Adsorbed layer on the triangular lattice, with a hard core, V₃, V₄ and V₆

The infinite triangular lattice consists of the integer points (x, y), with metric R² = x² + xy + y². Each site has an occupation n = 0 or 1, and H = Σ V nᵢnⱼ, counting each pair once, with couplings labelled by symmetry class. No two particles may form a pair of class 1 or 2. The particles model adatoms on the fcc hollow sites of a (111) face, ignoring any lower symmetry of the substrate.

class | R² | example | pairs per site
1 | 1 | (0,0) to (1,0) | 3
2 | 3 | (0,0) to (1,1) | 3
3 | 4 | (0,0) to (2,0) | 3
4 | 7 | (0,0) to (2,1) | 6
6 | 12 | (0,0) to (2,2) | 3

Bound the least energy per site E₀ at each coverage θ from 0 to close packing, for (V₃, V₄, V₆) = (20, −10, −7), (6, 2, 3), (6, 6, −1) and (−3, 3, 2).

With spatial averages θ = ⟨n⟩ and P = ⟨nᵢnⱼ⟩, the energy per site is E = 3V₃P₃ + 6V₄P₄ + 3V₆P₆. An inequality that holds in every state of a small cluster can be averaged over all the cluster's symmetry images. That makes it a linear constraint on these moments in any configuration, periodic or not. Below, a, b, c, … are the values on a cluster's sites, in order, and brackets give the classes of their pairs. Coexisting domains of two structures attain the chord between their points (θ, E). Kanamori's method proves a chord to be E₀ by writing E minus the chord as a sum of nonnegative terms.

For (20, −10, −7), E = 60P₃ − 60P₄ − 21P₆. A search of periodic cells suggests these structures, with moments (θ, P₃, P₄, P₆):
I: the empty lattice; (0, 0, 0, 0); E = 0
II: particles only where 2x − y ≡ 0 mod 7 (7-site √7×√7 cell); (1/7, 0, 1/14, 0); E = −30/7
III: particles only at (0,0), with periods (2,0), (0,2) (4-site 2×2 cell); (1/4, 1/4, 0, 1/4); E = 39/4

On the 4-site cluster a (0,0), b (1,0), c (0,1), d (2,2) [ab, ac, bc excluded; bd, cd in class 4; ad in 6], the integer N = a+b+c−d has ⟨N⟩ = 2θ and ⟨N²⟩ = 4θ − 4P₄ − 2P₆, so N(N−1) ≥ 0 gives L₁ = θ − 2P₄ − P₆ ≥ 0.
Chord I–II is exact, as E + 30θ = 30L₁ + 60P₃ + 9P₆ ≥ 0.
On the 4-site cluster a (1,−1), b (−2,0), c (0,0), d (0,1) [ac, ad, cd excluded; bc in 3; ab, bd in 4], N = a−b+c+d has ⟨N⟩ = 2θ and ⟨N²⟩ = 4θ − 2P₃ − 4P₄, so N(N−1) ≥ 0 gives L₂ = θ − P₃ − 2P₄ ≥ 0.
On the centred hexagon a (1,0), b (2,0), c (0,1), d (1,1), e (2,1), f (0,2), g (1,2) [ab, ac, ad, ae, af, bc, bd, be, bg, cd, cf, cg, de, df, dg, ef, eg, fg excluded; ag, bf, ce in 3], N = a+b+c+d+e+f+g has ⟨N⟩ = 7θ and ⟨N²⟩ = 7θ + 6P₃, so (N−1)(N−2) ≥ 0 gives L₃ = 1 − 7θ + 3P₃ ≥ 0.
Chord II–III is exact, as E − (131θ − 23) = 21L₁ + 9L₂ + 23L₃ ≥ 0.
Also 1/4 − θ = (3/4)L₂ + (1/4)L₃ + (3/2)P₄, so III is close-packed.

So at chemical potential μ the ground state has θ = 1/7 for −30 < μ < 131. A linear program at fixed θ also bounds E₀, starting from the range that the one-site moment leaves each term alone (Fréchet's inequalities). The table gives its bound at the θ of II and III as larger clusters are admitted, and the worst gap there, relative to |E| = 39/4 of III.

θ | 1/7 | 1/4 | gap
each term alone (Fréchet) | −81/7 | −81/4 | 308%
plus L on ≤ 4 sites | −30/7 | −15/2 | 177%
plus L on ≤ 7 sites | −30/7 | 39/4 | 0

For (6, 2, 3), E = 18P₃ + 12P₄ + 9P₆. The candidates are:
I: θ = 0, E = 0
IV: particles only at (0,0), with periods (3,0), (0,3) (9-site 3×3 cell); (1/9, 0, 0, 0); E = 0
V: particles only where 2x − y ≡ 0 mod 6 (6-site cell); (1/6, 1/18, 1/36, 0); E = 4/3
VI: particles only where 4x − y ≡ 0, 2 mod 10 (10-site cell); (1/5, 2/15, 1/60, 1/15); E = 16/5
III: θ = 1/4, E = 27/4

Chord I–IV is exact, as E = 18P₃ + 12P₄ + 9P₆ ≥ 0.
On a (2,−1), b (0,0), c (1,0), d (2,0), e (−1,1), f (0,1), g (1,1), k (0,2), l (1,2) [ab, ac, ad, ag, bc, be, bf, bg, cd, ce, cf, cg, ck, df, dg, dl, ef, ek, fg, fk, fl, gk, gl, kl excluded; af, bd, bk, cl, dk, eg in 3; ae, ak, al, bl, de, el in 4], N = a+b+c+d+e+f+g+k+l has ⟨N⟩ = 9θ and ⟨N²⟩ = 9θ + 12P₃ + 12P₄, so (N−1)(N−2) ≥ 0 gives L₄ = 1 − 9θ + 6P₃ + 6P₄ ≥ 0.
On a (2,−1), b (0,0), c (1,0), d (2,0), e (0,1), f (1,1), g (2,1), k (0,2), l (1,2) [ab, ac, ad, af, bc, be, bf, cd, ce, cf, cg, ck, de, df, dg, dl, ef, ek, el, fg, fk, fl, gk, gl, kl excluded; ae, ag, bd, bk, cl, dk, eg in 3; ak, al, bg, bl in 4], N = a+b+c+d+e+f+g+k+l has ⟨N⟩ = 9θ and ⟨N²⟩ = 9θ + 14P₃ + 8P₄, so (N−1)(N−2) ≥ 0 gives L₅ = 1 − 9θ + 7P₃ + 4P₄ ≥ 0.
Chord IV–V is exact, as E − (24θ − 8/3) = (2/3)L₄ + 2L₅ + 9P₆ ≥ 0.
On the centred triangle a (2,−2), b (−2,0), c (0,0), d (0,2) [ac, bc, cd in 3; ab, ad, bd in 6], N = a+b−c+d has ⟨N⟩ = 2θ and ⟨N²⟩ = 4θ − 6P₃ + 6P₆, so N(N−1) ≥ 0 gives L₆ = θ − 3P₃ + 3P₆ ≥ 0.
On a (1,−1), b (2,−1), c (0,0), d (1,0), e (2,0), f (3,0), g (0,1), k (1,1), l (2,1), m (0,2), add these lines, whose means follow the arrows:
  −(a + b + d + e + f + g + k + m) → −8θ
  ak + bg + df + em → 4P₃
  af + am + bm + fg + fm − cl → 4P₄
Over 31 allowed states the least sum is −1, so L₇ = 1 − 8θ + 4P₃ + 4P₄ ≥ 0.
Chord V–VI is exact, as E − (56θ − 8) = 5L₃ + 3L₆ + 3L₇ ≥ 0.
On (−2,0), (0,0), (0,2) [ab, bc in 3; ac in 6], (a−b+c)(a−b+c−1) ≥ 0 gives L₈ = θ − 2P₃ + P₆ ≥ 0.
Chord VI–III is exact, as E − (71θ − 11) = 8L₃ + 3L₇ + 9L₈ ≥ 0.
So θ = 1/9 for 0 < μ < 24, θ = 1/6 for 24 < μ < 56 and θ = 1/5 for 56 < μ < 71. At θ = 1/4 the linear program's bound, with Fréchet's inequalities always kept, drops from 27/4 to 6 without L₈. No other single L matters there.

For (6, 6, −1), E = 18P₃ + 36P₄ − 3P₆. The candidates are:
I: θ = 0, E = 0
VII: particles only at (0,0), with periods (2,2), (−2,4) (12-site 2√3×2√3 cell); (1/12, 0, 0, 1/12); E = −1/4
IV: θ = 1/9, E = 0
VIII: particles only at (0,0), (0,2), with periods (2,2), (−2,4) (12-site 2√3×2√3 cell); (1/6, 1/12, 0, 1/6); E = 1
III: θ = 1/4, E = 15/4

Chord I–VII is exact, as E + 3θ = 3L₁ + 18P₃ + 42P₄ ≥ 0.
On a (0,−1), b (1,−1), c (2,−1), d (−1,0), e (0,0), f (1,0), g (2,0), k (−1,1), l (0,1), m (1,1), o (2,1), p (−1,2), r (0,2), add:
  2o − (b + c + d + e + f + g + k + l + m + p + r) → −9θ
  3bk + ac + al + bm + cl + df + dp + eg + er + fp + gr + km → 14P₃
  ap + bp + br + cd + ck + cr + dm + dr + gk + gp − 2(bo + eo) → 6P₄
  −3ao → −3P₆
  cp + dg − 2ko → 0, in a further class 5, with R² = 9
Over 74 allowed states the least sum is −1, so L₉ = 1 − 9θ + 14P₃ + 6P₄ − 3P₆ ≥ 0.
Chord VII–IV is exact, as E − (9θ − 1) = L₉ + 4P₃ + 30P₄ ≥ 0.
On a (1,−1), b (2,−1), c (0,0), d (1,0), e (2,0), f (3,0), g (0,1), k (1,1), l (2,1), m (−1,2), o (0,2), p (1,2), add:
  f + m − 2(a + b + c + d + e + g + k + l + o + p) → −18θ
  2(ak + bg + bl + ce + co + dp + eo + gl) + df + dm + fp + mp → 20P₃
  2(al + ao + bo + bp + cl + cp) + af + am − (em + fg) → 12P₄
  −4fm → −4P₆
  2ap − (bm + cf) → 0, in class 5
Over 58 allowed states the least sum is −2, so L₁₀ = 1 − 9θ + 10P₃ + 6P₄ − 2P₆ ≥ 0.
Chord IV–VIII is exact, as E − (18θ − 2) = (1/2)L₄ + (3/2)L₁₀ + 24P₄ ≥ 0.
Chord VIII–III is exact, as E − (33θ − 9/2) = 3L₁ + (9/2)L₇ + 24P₄ ≥ 0.
So θ = 1/12 for −3 < μ < 9, θ = 1/9 for 9 < μ < 18 and θ = 1/6 for 18 < μ < 33.

For (−3, 3, 2), E = −9P₃ + 18P₄ + 6P₆. The candidates are:
I: θ = 0, E = 0
IX: particles only where 5x − y ≡ 0, 2 mod 12 (12-site cell); (1/6, 1/9, 0, 1/18); E = −2/3
III: θ = 1/4, E = −3/4

Chord I–IX is exact, as E + 4θ = L₆ + 3L₈ + 18P₄ ≥ 0.
On a (0,−2), b (2,−2), c (0,−1), d (1,−1), e (−2,0), f (−1,0), g (0,0), k (1,0), l (2,0), m (−1,1), o (0,1), p (−2,2), r (0,2), add:
  4g − 2(c + d + f + k + m + o) → −8θ
  2(co + dm + fk) − (ag + bg + eg + gl + gp + gr) − 2(ab + ae + bl + ep + lr + pr) → −12P₃
  2(ak + am + bf + bo + cl + cp + de + dr + eo + fr + kp + lm) → 24P₄
  2(al + ap + be + br + er + lp) → 12P₆
Over 179 allowed states the least sum is −2, so L₁₁ = 1 − 4θ − 6P₃ + 12P₄ + 6P₆ ≥ 0.
Chord IX–III is exact, as E − (−θ − 1/2) = 3L₈ + (1/2)L₁₁ + 12P₄ ≥ 0.
So θ = 1/6 for −4 < μ < −1.

The searches whose results were kept took 0.3 s, with candidate clusters and inequalities already listed.